Bose–Bose mixture on the honeycomb lattice at filling 1/2 + 1/2

Each site of the infinite honeycomb lattice holds any number of bosons a and b, with n = n_a + n_b. A site has 3 neighbours.
H = −Σ_⟨ij⟩ K_ij + Σ u_i, with K_ij = a_i†a_j + b_i†b_j + h.c. and u = 15n_a(n_a − 1) + 15n_b(n_b − 1) + 60n_a n_b.
Bound e, the lowest energy per site at mean density ⟨n_a⟩ = 1/2 and ⟨n_b⟩ = 1/2.

Bounds and percentage ranges are rounded outwards (lower ends down, upper ends up). Gaps and other percentages come from the printed numbers.

Anderson's bound writes H as a sum of overlapping cluster Hamiltonians h, each at least its lowest level. A chemical potential handles the density: replacing u by v = u − 2n shifts e by −2. Each h conserves N = Σ n, so small N can be diagonalized (levels at or near the minimum are rounded down, to certified floors). For the tail of large N, h is bounded by a sum of one-site floors, since ±K_ij ≤ n_i + n_j, and minimizing over the composition gives u ≥ 15n² − 15n.
A bond has h = −K₁₂ + (1/3)(v₁ + v₂). On |a, b⟩, |ab, 0⟩ (symmetrized) it is [−4/3, −2; −2, 56/3]. For N = 0…2 the lowest levels, with their (N_a, N_b), are 0, −1.667 (1, 0), −1.7185 (2, 0). For whole n the floor is 5n² − (20/3)n ≥ 8n − 29/3 on each end, so h ≥ 8N − 58/3, which is at least 4.6666 from N = 3 on. So e ≥ 2 + 3/2 × (−1.7185) ≥ −0.578.

For the star of bonds around a site, let h be 0.86u − 12.57n at the centre, plus the mean of 0.14u − 2.88n − 1.5K over its 3 neighbours. For N = 0…9 the lowest levels, with their (N_a, N_b), are 0, −12.634 (1, 0), −13.756 (2, 0), −14.782 (3, 0), −15.6944 (4, 0), −15.524 (5, 0), −15.165 (6, 0), −14.598 (7, 0), −13.127 (8, 0), −11.387 (9, 0). For whole n the floor is 12.9n² − 26.97n ≥ 2n − 16.07 on the centre and 0.7n² − 2.16n ≥ 2n − 6.18 on each of 3 tips, so h ≥ 2N − 34.61, which is at least −14.61 from N = 10 on. The stars add up to H with u replaced by u − 15.45n, so e ≥ 15.45 − 15.6944 ≥ −0.245.

Trial states bound e from above. The best Gutzwiller product of one-site states that was found without phase separation has n = 1. On-site energy 0 and hopping 0 give e ≤ 0.000. Products of clusters of 2 sites, holding 1/3 of the bonds, give −0.066. Those of 3 sites, holding 4/9 of the bonds, give −0.088. A pair gas starts from n = 1 everywhere, each boson in the same superposition, with energy 0. Exciting a bond to the normalized first-order correction to its two sites costs Δ = 36, with matrix element τ = 0.6√10. Let ψ be the square root of a distribution that excites disjoint bonds with weight y² each, y = 0.052. As ψ ≥ 0 and no off-diagonal element of H is positive, other hops can be dropped, and a bond that is excited with probability w adds at most w(Δ − 2τ/y). The monomer–dimer recursion gives w ≥ 0.002668. With 3/2 bonds per site that adds at most −0.147, so e ≤ −0.147. Separating the species, each at density 1, in a Mott state dressed with particle–hole pairs, gives 1/2 × (−0.195) + 1/2 × (−0.195), or e ≤ −0.195.

In the table, a cluster's bonds first have equal weights within a class, each with its share of its ends. Then each u, n_a, n_b and bond gets its own weight. The chemical potential is optimized for every entry. Sectors up to the listed N are certified one by one, on symmetric states, which hold the lowest level by Perron–Frobenius. A double star is a bond and every bond that touches it. Gaps from the reweighted bounds to −0.195 are relative to T = 0.382, the size of the retained hopping energy in the phase-separated state.
clusters | sites | N ≤ | states in the largest sector | e ≥ (equal) | e ≥ (reweighted) | gap | seconds
bonds | 2 | 18 | 50 | −0.578 | −0.578 | 100% | 0.4
pairs of adjacent bonds | 3 | 6 | 52 | −0.399 | −0.342 | 38% | 0.2
stars | 4 | 8 | 246 | −0.306 | −0.245 | 13% | 0.6
double stars | 6 | 13 | 52388 | −0.283 | −0.221 | 6.8% | 160
hexagons | 6 | 11 | 9852 | −0.300 | −0.300 | 27% | 4

Once averaged over the lattice's symmetries, a state has the same ⟨n⟩, ⟨u⟩ and ⟨K⟩ throughout each class, and reweighting exploits that. The optimum of the equally weighted double stars has these uncertified averages:
part | averages | its best share of the class's u or K
α: 2 sites of degree 3 | ⟨n⟩ = 1.00, ⟨u⟩ = 0.37 | 0.93
β: 4 sites of degree 1 | ⟨n⟩ = 1.00, ⟨u⟩ = 0.17 | 0.07
1 bond α–α | ⟨K⟩ = 0.28 | 0.35
4 bonds α–β | ⟨K⟩ = 0.41 | 0.65
After reweighting, ⟨u⟩ = 0.24 to 0.25 on sites and ⟨K⟩ = 0.31 on bonds. Leaving the weights of n, of u or of the bonds unoptimized gives −0.249, −0.276 or −0.243. With all weights free, also making equivalent sites agree on every P(n) up to n = 4 adds nothing visible. At the reweighted optimum (−0.221) the 6-site cluster has N = 6. Thus −0.221 ≤ e ≤ −0.195, and the Gutzwiller bound is too high by 51% to 58% of T.

With the hopping scaled by s, using reweighted stars (the Gutzwiller bound stays at 0):
s | e ≥
1/4 | −0.014
1/2 | −0.056
3/4 | −0.131
5/4 | −0.401
3/2 | −0.602
2 | −1.148
As e is concave in s, the true hopping energy at s = 1 is at least (−0.602 + 0.195)/0.5 = −0.814 and at most (−0.195 + 0.056)/0.5 = −0.278.